Proving the ground-state spin of a dimer of face-sharing t₂g ions with seven electrons as Hund's coupling varies

The cluster has six orbitals and seven electrons, with model parameters in eV:
- ions A and B: orbitals a, e and e′ at ε = 0, with e and e′ raised by 0.5; U = 1.5, J = 0.3
Each atom has Σ εᵢnᵢ + U Σ nᵢ↑nᵢ↓, plus Kanamori's (U − 5J/2)nᵢnⱼ − 2J Sᵢ·Sⱼ + J(c†ᵢ↑c†ᵢ↓cⱼ↓cⱼ↑ + h.c.) for each pair of its orbitals. The hopping −t Σσ (c†ᵢσ cⱼσ + h.c.) has t = 1 for A(a)–B(a); t = −0.25 for A(e)–B(e) and A(e′)–B(e′).

Let H(λ) be this Hamiltonian with J multiplied by λ. E(S) is the finite model's lowest energy with seven electrons and total spin S. Which spin is lowest at each point of 0.4 ≤ λ ≤ 1?

Lower bounds are rounded down (after a tiny safety margin that can shift even round values), intervals where the spin is proved are rounded inwards, and those that contain a crossing outwards. Percentages come from the printed intervals.

Values on a grid prove nothing in between, but each E is a minimum of functions linear in λ, and so is concave. It therefore lies above the chord through any two lower bounds, between their points, and below the straight line ⟨H(λ)⟩ of any one trial state, whose slope is that state's energy of the J terms per unit λ. The lower bounds below come from verified Cholesky factorizations (the numbers of multiplets are 210 for S = 1/2 and 84 for S = 3/2; 0.1 s in all), and the lines from the lowest state at each point, rounded upwards.

λ | E(1/2) ≥ | line above E(1/2) | E(3/2) ≥ | line above E(3/2) | other spins ≥
0.4 | 11.5498 | 13.8834 − 5.8337λ | 11.7366 | 14.2949 − 6.3953λ | 11.8599
0.8 | 9.1600 | 14.1817 − 6.2769λ | 9.1655 | 14.33 − 6.4555λ | 9.2199
0.835 | 8.9401 | 14.1909 − 6.2882λ | 8.9395 | 14.3333 − 6.4595λ | 8.9889
1 | 7.8987 | 14.2323 − 6.3335λ | 7.8722 | 14.3489 − 6.4766λ | 7.8999

The lines above E(1/2) from λ = 0.4 and 0.8 meet at λ ≈ 0.67306, at a height of 9.9570. The nearest rival chord, under E(3/2), is at 9.9814 there and clears both ends too, so S = 1/2 on that whole interval. The points were chosen one at a time, each near the middle of a long stretch that was still open. Using every interval's chords and the lines from its two ends, they decide this much:

point added | proved | share of the range left open
0.4 and 1 | S = 1/2 on (0.4, 0.751); S = 3/2 on (0.933, 1) | 30%
0.8 | S = 1/2 on (0.4, 0.828); S = 3/2 on (0.838, 1) | 1.7%
0.835 | S = 1/2 on (0.4, 0.8305); S = 3/2 on (0.8323, 1) | 0.30%

The doublet and the quartet cross somewhere in 0.8305 ≤ λ ≤ 0.8323. At λ = 0.835 their lines' slopes are −6.2882 and −6.4595, so raising λ favours the quartet.